Bounds on the magnetization curve of the spin-1/2 Heisenberg antiferromagnet on the pendant-spin rutile net, J = (1/3, 1/2, 1/2, 1)

Spins 1/2 sit on the infinite rutile net with one extra site hanging from every site. Its 3D cell has twelve sites (A1, A2, B1 to B4, C1, C2, D1 to D4), and B1(1,−1,0) is B1 shifted by (1,−1,0) cells. Each cell's 18 bonds form four symmetry classes:
class 1, J₁ = 1/3: A1–B3, A1–B4, A2–B1(1,−1,0), A2–B2 (making three-site paths)
class 2, J₂ = 1/2: A1–B1, A1–B1(0,0,−1), A1–B2, A1–B2(0,0,−1), A2–B3(0,−1,0), A2–B3(0,−1,1), A2–B4(1,0,0), A2–B4(1,0,1) (making one-dimensional strands)
class 3, J₃ = 1/2: A1–C1, A2–C2 (to the pendant sites, making dimers)
class 4, J₄ = 1: B1–D1, B2–D2, B3–D3, B4–D4 (to the pendant sites, making dimers)
H = Σ J Sᵢ·Sⱼ − h Σ Sᶻᵢ counts each bond once, with ħ = 1. Bound the ground-state energy per site e at every h ≥ 0, and the field h* at which all spins become polarized.

Decimal bounds and ranges are rounded outwards (lower ends down, upper ends up). Gaps and the trial energy's size come from the rounded bounds.

Let c₁, c₂, c₃, c₄ be the mean of ⟨S·S⟩ over each class, and m that of ⟨Sᶻ⟩, which by site letter is m = (1/6)m(A) + (1/3)m(B) + (1/6)m(C) + (1/3)m(D). Then e = (1/9)c₁ + (1/3)c₂ + (1/12)c₃ + (1/3)c₄ − hm. A piece with total spin T has Tᶻ ≤ T, so any rising line under its levels, plotted against T, is an operator inequality in Tᶻ. Averaged over the piece's symmetry copies, it holds for these means in any state. S₁, S₂, … are a piece's spins as listed, and a sum of spins shares its letter with its quantum number.

The bond A1–B3 has levels −3/4, 1/4 at T = 0, 1, so c₁ ≥ max[−3/4, m(A) + m(B) − 3/4].
The bond A1–B1 likewise gives c₂ ≥ max[−3/4, m(A) + m(B) − 3/4].
The bond A1–C1 likewise gives c₃ ≥ max[−3/4, m(A) + m(C) − 3/4].
The bond B1–D1 likewise gives c₄ ≥ max[−3/4, m(B) + m(D) − 3/4].
(a) On the six-arm star {A1, B1, B2, B3, B4, B1(0,0,−1), B2(0,0,−1)}, K = S₂+…+S₇ and T = S₁+K give S₁·K = (1/2)T(T+1) − (1/2)K(K+1) − 3/8. Its lowest level for each T is −1, −3/2, −2, 3/2 at T = 1/2, 3/2, 5/2, 7/2, and Tᶻ averages to m(A) + 6m(B). So
  2c₁ + 4c₂ ≥ max[−2, (7/2)m(A) + 21m(B) − 43/4].
(b) On the three-arm star {B1, A1, D1, A1(0,0,1)}, K = S₂+S₃+S₄ and T = S₁+K give S₁·K = (1/2)T(T+1) − (1/2)K(K+1) − 3/8. Its lowest level for each T is −3/4, −5/4, 3/4 at T = 0, 1, 2, and Tᶻ averages to 2m(A) + m(B) + m(D). So
  2c₂ + c₄ ≥ max[−5/4, 4m(A) + 2m(B) + 2m(D) − 13/4].
(c) The three-arm star {A1, B3, B4, C1} has the levels of (b), and Tᶻ averages to m(A) + 2m(B) + m(C). So
  2c₁ + c₃ ≥ max[−5/4, 2m(A) + 4m(B) + 2m(C) − 13/4].

Minimizing e under these, with c₁ ≤ 1/4, c₂ ≤ 1/4, c₃ ≤ 1/4, c₄ ≤ 1/4, |m(A)| ≤ 1/2, |m(B)| ≤ 1/2, |m(C)| ≤ 1/2 and |m(D)| ≤ 1/2, gives a broken line:
h | optimal c₁, c₂, c₃, c₄ | optimal m(A), m(B), m(C), m(D) | e ≥
0 to 1/6 | −1/4, −1/4, −3/4, −3/4 | 1/14, 3/7, −1/14, −3/7 | −61/144
1/6 to 1/2 | −1/2, −1/4, −1/4, −3/4 | 0, 1/4, 1/2, −1/4 | −59/144 − (1/12)h
1/2 to 17/18 | −1/2, −1/4, 1/4, −3/4 | 1/2, −1/4, 1/2, 1/4 | −53/144 − (1/6)h
17/18 to 13/10 | 0, −1/2, 0, −1/4 | 1/4, 0, 1/2, 1/2 | −1/4 − (7/24)h
13/10 to 3/2 | −1/3, −1/3, 1/18, −5/36 | 11/36, 1/9, 1/2, 1/2 | −41/216 − (73/216)h
3/2 to 2 | −1/3, −1/3, −5/36, 1/18 | 1/9, 11/36, 1/2, 1/2 | −61/432 − (10/27)h
2 to 269/96 | −2/11, −9/22, −15/44, 2/11 | −1/11, 19/44, 1/2, 1/2 | −197/1584 − (25/66)h
above 269/96 | 1/4, 1/4, 1/4, 1/4 | 1/2, 1/2, 1/2, 1/2 | 31/144 − (1/2)h
As e is concave in h, and its slope is at least −1/2, only the corners need proof, each by a positive combination of the inequalities. For example:
  h = 0: e = (1/36)c₃ + (1/6)c₄ + (1/6)(2c₂ + c₄) + (1/18)(2c₁ + c₃) ≥ −1/48 − 1/8 − 5/24 − 5/72 = −61/144
  h = 13/10: e = (2/15)(−m(C)) + (4/45)(−m(D)) + (4/45)(c₂ − m(A) − m(B)) + (1/12)(c₃ − m(A) − m(C)) + (29/90)(c₄ − m(B) − m(D)) + (1/9)(c₁ + 2c₂) + (1/90)(2c₂ + c₄ − 4m(A) − 2m(B) − 2m(D)) ≥ −1/15 − 2/45 − 1/15 − 1/16 − 29/120 − 1/9 − 13/360 = −151/240
  h = 269/96: e = (191/576)(−m(C)) + (173/288)(−m(D)) + (23/72)(c₂ − m(A) − m(B)) + (1/32)(c₃ − m(A) − m(C)) + (1/3)(c₄ − m(B) − m(D)) + (1/576)(4c₁ + 8c₂ − 7m(A) − 42m(B)) + (5/96)(2c₁ + c₃ − 2m(A) − 4m(B) − 2m(C)) ≥ −191/1152 − 173/576 − 23/96 − 3/128 − 1/4 − 43/1152 − 65/384 = −683/576

Trial states give upper bounds. In the cone state the spins have azimuth 0° at A1, 0° at A2, 180° at B1, 180° at B2, 180° at B3, 180° at B4, 180° at C1, 180° at C2, 0° at D1, 0° at D2, 0° at D3, 0° at D4 in every cell, and one polar angle θ. So e ≤ −(31/144) sin²θ + (31/144) cos²θ − (1/2)h cos θ, which is least at cos θ = (18/31)h, up to 1.
State 1 has each class-4 bond at its lowest level with T = Tᶻ = 0, and the other spins up: c₁ = 0, c₂ = 0, c₃ = 1/4, c₄ = −3/4 and m = 1/6, so e ≤ −11/48 − (1/6)h.
State 2 has A1 and A2 down and the rest up: c₁ = −1/4, c₂ = −1/4, c₃ = −1/4, c₄ = 1/4 and m = 1/3, so e ≤ −7/144 − (1/3)h.
State 3 has all spins up: c₁ = 1/4, c₂ = 1/4, c₃ = 1/4, c₄ = 1/4 and m = 1/2, so e ≤ 31/144 − (1/2)h.

The pieces are added one at a time below. Gaps are relative to 0.229, the size of the trial energy at h = 0. The last column is what the inequalities allow once e is at most the trial energy, before that is rounded.
h | e ≥ from bonds | with (a) | with (b) | with (c) | e ≤ | gap | m over its saturated value
0 | −0.646 | −0.494 | −0.452 | −0.424 | −0.229 (state 1) | 85% | ≤ 0.62
0.5 | −0.646 | −0.494 | −0.452 | −0.452 | −0.312 (state 1) | 61% | ≤ 0.76
1 | −0.730 | −0.577 | −0.542 | −0.542 | −0.395 (state 1) | 64% | ≤ 0.88
1.5 | −0.813 | −0.697 | −0.697 | −0.697 | −0.548 (state 2) | 65% | 0.19 to 0.98
2 | −0.980 | −0.892 | −0.892 | −0.882 | −0.784 (state 3) | 43% | 0.49 to 1.00
2.5 | −1.146 | −1.086 | −1.086 | −1.072 | −1.034 (state 3) | 17% | 0.67 to 1.00

Above h = 269/96 the lower bound equals the polarized state's energy, so h* ≤ 269/96. The cone is lower than that state up to h = 31/18. Small tilts εu, with u = 7, 7, −4, −4, −4, −4, −1, −1, 1, 1, 1, 1 on A1, A2, B1, B2, B3, B4, C1, C2, D1, D2, D3, D4, do better. As Σ(uᵢ − uⱼ)² is 484, 968, 128 and 100 by class, they change a cell's energy by ε²/2 times hΣSᵢuᵢ² − ΣJSᵢSⱼ(uᵢ − uⱼ)² = 84h − 607/3, which is negative for h < 607/252. So 2.408 ≤ h* ≤ 2.803.